Cluster expansion of a lattice gas on the bcc lattice: how to share the energy among clusters

The infinite bcc lattice consists of the integer points (x, y, z) with all three coordinates even or all odd, with metric R² = x² + y² + z². Each site has an occupation n = 0 or 1, and H = Σ V nᵢnⱼ + Σ W nᵢnⱼnₖ − Σ μ nᵢ, counting each pair once, with couplings labelled by symmetry class. W₁ acts on every image of the triangle (0,0,0), (2,0,0), (1,1,1) (12 per site). W₂ acts on every image of the triangle (0,0,0), (2,2,0), (1,1,1) (12 per site).

class | R² | example | pairs per site
1 | 3 | (0,0,0) to (1,1,1) | 4
3 | 8 | (0,0,0) to (2,2,0) | 6

Bound the ground-state energy per site, E₀, for (V₁, V₃, W₁, W₂, μ) = (6, 4, 2, −1, 61), (3, 2, 1, −1, 24) and (3, 2, 1, −1, 38).

Lower bounds given as decimals are rounded down. Gaps come from the printed bounds.

With spatial averages θ = ⟨n⟩, P = ⟨nᵢnⱼ⟩ and T = ⟨nᵢnⱼnₖ⟩, the energy per site is E = 4V₁P₁ + 6V₃P₃ + 12W₁T₁ + 12W₂T₂ − μθ. If a cluster's energy ε averages to E over its symmetry images, then E₀ ≥ min ε. Equal shares divide each coefficient by the number of such terms in the cluster. Optimized shares, from a linear program, move weight between terms that are congruent under the lattice's symmetries. Consistent marginals also allow differences of congruent products that are not in H, which average to zero too. Every bound is checked exactly on all states. The clusters need not be nested, and a site's letter also stands for its value.

sites | cluster | terms in θ, P₁, P₃, T₁, T₂ | states up to symmetry
9 | a (0,0,0), b (2,0,0), c (0,2,0), d (2,2,0), e (1,1,1), f (0,0,2), g (2,0,2), k (0,2,2), l (2,2,2) | 9, 8, 12, 12, 12 | 44
10 | a (−1,−1,−1), b (1,1,−1), c (0,0,0), d (2,0,0), e (0,2,0), f (1,−1,1), g (−1,1,1), k (1,1,1), l (0,0,2), m (2,2,2) | 10, 15, 12, 18, 18 | 172
14 | a (1,1,−1), b (0,0,0), c (2,0,0), d (0,2,0), e (2,2,0), f (1,−1,1), g (−1,1,1), k (3,1,1), l (1,3,1), m (0,0,2), o (2,0,2), p (0,2,2), r (2,2,2), s (1,1,3) | 14, 24, 24, 24, 36 | 554

For (6, 4, 2, −1, 61), take particles only where 3x − z ≡ 0, 2 mod 8 (4-site cell, space group Imma). Its moments (θ, P₁, P₃, T₁, T₂) are (1/2, 1/8, 1/4, 1/24, 0), so E₀ ≤ −41/2. The table gives a lowest state of each cluster under equal shares, and its lower bounds. Gaps, in brackets, are relative to the ordering energy (a uniformly random configuration’s energy minus this one’s), −17 + 41/2 = 7/2. An entry “same” repeats the bound to its left.

sites | lowest state | equal | optimized | marginals
9 | 111101111 | −272/9 (278%) | −43/2 (29%) | same
10 | 1000110101 | −719/30 (99%) | −21 (14%) | −41/2
14 | 01111000011110 | −160/7 (67%) | −43/2 (29%) | same

So E₀ = −41/2. On 9 sites equal shares pick 111101111, which, averaged over the cluster's symmetries, gives ⟨e⟩ = 0 but ⟨a⟩ = 1, although these are congruent. On 10 sites optimized shares still allow 0011111001 (3/5), 0101111010 (1/10) and 1010110101 (3/10), which give ⟨bl⟩ = 3/5 but ⟨ad⟩ = 3/10.

For (3, 2, 1, −1, 24), take particles only at (0,2,−2), (−1,1,−1), (0,0,0), (2,0,0), (0,6,0), (−1,1,1), (3,1,1), (1,3,1), (4,0,2), (0,2,2), (2,2,2), (1,1,3), with periods (2,4,0), (−2,0,4), (3,−3,3) (24-site cell, space group C2/m). Its moments are (1/2, 23/96, 35/144, 1/16, 7/48), so E₀ ≤ −173/24. Gaps, in brackets, are relative to the ordering energy, −6 + 173/24 = 29/24.

sites | lowest state | equal | optimized | marginals
9 | 001101111 | −10 (231%) | −42/5 (99%) | same
10 | 1001100111 | −46/5 (165%) | −168/23 (7.9%) | −7.259 (4.2%)
14 | 00111110010011 | −115/14 (83%) | −8 (66%) | same

So −7.259 ≤ E₀ ≤ −173/24.

For (3, 2, 1, −1, 38), take vacancies only where x + y + z ≡ 0 mod 4 (4-site cell, D0₃ order). Its moments are (3/4, 1/2, 3/4, 1/4, 1/2), so E₀ ≤ −33/2. Gaps, in brackets, are relative to the ordering energy, −13 + 33/2 = 7/2. Consistent marginals gain nothing over optimized shares on these clusters.

sites | lowest state | equal | optimized
9 | 111101111 | −196/9 (151%) | −52/3 (24%)
10 | 1001111111 | −55/3 (52%) | −33/2
14 | 10110111110011 | −127/7 (47%) | −52/3 (24%)

So E₀ = −33/2.

The linear programs for the two largest clusters took 0.08 s on 10 sites and 0.2 s on 14 sites.